Beyond T2 with three-electron density matrices: H₂PNH⁺ with P–H3 at 2 Å, (8e, 7o)

The model geometry is planar Cs, with these bond lengths in Å: P–N 1.52; N–H1 1.02; P–H2 1.41; P–H3 1.40. Angles: H2–P–N 129°, H3–P–N 116°, H1–N–P 128°. Dihedral: H2–P–N–H1 0°. From there P–H3 is set to 2 Å, the pieces moving rigidly. H is the Coulomb Hamiltonian of 8 electrons in the 7 natural orbitals of a ¹A′ CASSCF/cc-pVDZ solution, with 8 inner orbitals (7 a′, 1 a″) kept full. This finite model is defined by its integrals in double precision, and its lower bounds say nothing about the continuum.

Orbitals (Cs labels; main atomic weights):
1 (a′): σ(P–N, N–H1); N 2p 53%, N 2s 19%
2 (a′): σ(P–N); N 2p 70%, P 3p 19%
3 (a″): π(P–N); N 2p 55%, P 3p 44%
4 (a′): σ(P–H3); H3 1s 40%, P 3p 36%
5 (a′): σ*(P–H3); H3 1s 57%, P 3p 19%
6 (a″): π*(P–N); P 3p 53%, N 2p 45%
7 (a′): σ*(P–N); P 3p 33%, N 2p 25%, P 3s 16%, non-valence 12%

The determinant Φ with occupations |2222000⟩ lies at −396.5042 hartree. E is H's lowest singlet eigenvalue, in millihartree (mEh) from there, and −E will be called the correlation energy. How much of the gap that the two-electron conditions leave do the four three-electron conditions close, and which of them matter?

Energy bounds are rounded outwards (lower ones down, upper ones up). The gaps and percentages that follow come from the printed numbers, except the last sentence's shares, which are rounded to add up to 100%.

⟨H⟩ is linear in the one- and two-electron density matrices (the moments), so its minimum under conditions that every state obeys is a lower bound, here certified in interval arithmetic. The minimizing moments are called the optimum. With annihilators a, occupations n = a†a and their total N, ⟨B†B⟩ ≥ 0 for any linear combination B of monomials aa (D), a†a† (Q) or a†a (G). For aaa (T1) or a†aa (T2), the three-electron terms cancel in ⟨B†B + BB†⟩ ≥ 0. The moments are spin-invariant, and obey the sum rules ⟨X(N − 8)⟩ = ⟨XS_z⟩ = 0 for X = 1 or a†a.

Full CI (260 ¹A′ functions) gives a state Ψ with the leading weights |2222000⟩ 0.890, |2220200⟩ 0.045, |2202020⟩ 0.033, |2112011⟩ 0.013, |2022002⟩ 0.0056, |1212110⟩ 0.0040. Ψ proves E ≤ −110.5187 and is numerically exact, so a lower bound's gap to that is its own slack. With two-electron moments alone:
conditions | E ≥ | gap | gap over −E | seconds
DQG | −118.04 | 7.5213 | 6.8% | 0.2
DQG+T1 | −113.65 | 3.1313 | 2.8% | 0.3
DQG+T1+T2 | −111.003 | 0.4843 | 0.44% | 2.1

T1 and T2 each ask only that a sum of two squares be positive. With three-electron moments as further unknowns, each square can be held positive alone: ⟨B†B⟩ ≥ 0 for B of type aaa (D3) and a†a†a† (Q3), which add up to T1, and a†aa (E3) and a†a†a (F3), which add up to T2. The sum rules, now also with X = a†a†aa, tie the 56 electron triples to the 28 pairs. The unknowns grow from 365 to 3,903, and the new conditions are matrices of these sizes, by spatial symmetry.
operators | a′ | a″
D3, Q3, spin 1/2 | 60 | 52
D3, Q3, spin 3/2 | 15 | 20
E3, F3, spin 1/2 | 185 | 158
E3, F3, spin 3/2 | 75 | 72

Each line below adds some of them to DQG+T1+T2. An eigenvalue is the least value of a condition's mean square over B with coefficients of norm 1, and the last column has those below −10⁻⁵ of the conditions left out, at the optimum found. That optimum is uncertified. Its three-electron moments do not enter ⟨H⟩ and need not be unique, so one violated inequality can sometimes be mended at no cost, even where the whole condition cannot.
added | E ≥ | gap over −E | share of the DQG+T1+T2 gap closed | seconds | eigenvalues
D3 and Q3 | −110.997 | 0.43% | 1.2% | 41 | E3 −0.0044, F3 −0.0045
E3 | −110.6832 | 0.15% | 66% | 42 | D3 −0.00001, Q3 −0.00050, F3 −0.00093
F3 | −110.5860 | 0.061% | 86% | 45 | D3 −0.00019, Q3 −0.00002, E3 −0.00048
E3 and F3 | −110.5397 | 0.019% | 96% | 54 | Q3 −0.00001
all four | −110.5386 | 0.018% | 96% | 54 | –

With D3 and Q3, the optimum violates F3, for example on orbitals 1 [σ(P–N, N–H1)], 4 [σ(P–H3)], 5 [σ*(P–H3)] and 6 [π*(P–N)]. Take B₁ = a†₅↑a†₆↑a₄↓, B₂ = a†₄↑a†₆↑a₅↓ and B₃ = a†₁↑a†₄↑a₆↓.
rounded mean of | Ψ | optimum
B₁†B₁ = n₄↓(1−n₅↑)(1−n₆↑) = n₄↓ − n₄↓n₅↑ − n₄↓n₆↑ + n₄↓n₅↑n₆↑ | 0.9037 | 0.9031
B₂†B₂ = (1−n₄↑)n₅↓(1−n₆↑) | 0.0453 | 0.0453
B₃†B₃ = (1−n₁↑)(1−n₄↑)n₆↓ | 0.0000 | 0.0000
B₁†B₂ = −(1−n₆↑)a†₄↑a†₄↓a₅↓a₅↑ | 0.2019 | 0.2021
B₁†B₃ = a†₄↓a₆↑a₅↑a†₁↑a†₄↑a₆↓ = a†₁↑a†₄↑a†₄↓a₆↓a₆↑a₅↑ | 0.0009 | 0.0001
B₂†B₃ = (1−n₄↑)a†₁↑a†₅↓a₆↓a₆↑ | 0.0002 | 0.0009
For B = B₁ − 4B₂ + 4B₃, the last column gives ⟨B†B⟩ = 0.9031 + 16×0.0453 + 16×0.0000 − 8×0.2021 + 8×0.0001 − 32×0.0009 = −0.0169, against 0.0141 in Ψ. T2 lets this pass, because the optimum's ⟨BB†⟩ is about 15, which makes up for it. Imposing this 3×3 block alone gains next to nothing.

With E3, the optimum violates F3, for example on orbitals 1 [σ(P–N, N–H1)], 2 [σ(P–N)], 4 [σ(P–H3)], 5 [σ*(P–H3)] and 7 [σ*(P–N)]. Take B₁ = a†₅↑a†₅↓a₂↓, B₂ = a†₄↑a†₄↓a₂↓ and B₃ = a†₁↓a†₂↑a₇↓.
rounded mean of | Ψ | optimum
B₁†B₁ = n₂↓(1−n₅↑)(1−n₅↓) = n₂↓ − n₂↓n₅↑ − n₂↓n₅↓ + n₂↓n₅↑n₅↓ | 0.93048 | 0.93010
B₂†B₂ = n₂↓(1−n₄↑)(1−n₄↓) | 0.04671 | 0.04680
B₃†B₃ = (1−n₁↓)(1−n₂↑)n₇↓ | 0.00010 | 0.00012
B₁†B₂ = n₂↓a†₄↑a†₄↓a₅↓a₅↑ | −0.20819 | −0.20835
B₁†B₃ = a†₂↓a₅↓a₅↑a†₁↓a†₂↑a₇↓ = a†₁↓a†₂↑a†₂↓a₇↓a₅↓a₅↑ | −0.00025 | −0.00011
B₂†B₃ = a†₂↓a₄↓a₄↑a†₁↓a†₂↑a₇↓ = a†₁↓a†₂↑a†₂↓a₇↓a₄↓a₄↑ | 0.00006 | −0.00037
For B = 2B₁ + 9B₂ + 9B₃, the last column gives ⟨B†B⟩ = 4×0.93010 + 81×0.04680 + 81×0.00012 − 36×0.20835 − 36×0.00011 − 162×0.00037 = −0.04358, against 0.01941 in Ψ. T2 lets this pass, because the optimum's ⟨BB†⟩ is about 80, which makes up for it. Imposing this 3×3 block alone gains next to nothing.

The optima can be compared with Ψ. In this selection, n with no arrow counts both spins, and S is an orbital's spin.
rounded mean of | Ψ | all four | DQG+T1+T2 | DQG
n₁ | 1.992 | 1.992 | 1.992 | 1.988
n₂ | 1.970 | 1.970 | 1.969 | 1.964
n₃ | 1.906 | 1.906 | 1.906 | 1.895
n₄ | 1.902 | 1.902 | 1.902 | 1.896
n₅ | 0.104 | 0.104 | 0.105 | 0.111
n₆ | 0.094 | 0.094 | 0.095 | 0.112
n₇ | 0.031 | 0.031 | 0.032 | 0.034
a†₅↑a†₅↓a₄↓a₄↑ | −0.211 | −0.211 | −0.211 | −0.215
a†₆↑a†₆↓a₃↓a₃↑ | −0.182 | −0.182 | −0.182 | −0.192
a†₇↑a†₇↓a₂↓a₂↑ | −0.080 | −0.080 | −0.082 | −0.091
S₃·S₆ | −0.011 | −0.011 | −0.010 | −0.009
S₂·S₇ | −0.010 | −0.010 | −0.009 | −0.011

So −110.5386 ≤ E ≤ −110.5187. The three-electron conditions divide the gap by about 0.4843/0.0199 = 24, for 26 times the run time. What is left is the sum of the certificate's squares in Ψ. In the one found, before rounding, F3 holds 56%, E3 holds 40% and Q3 holds 4%.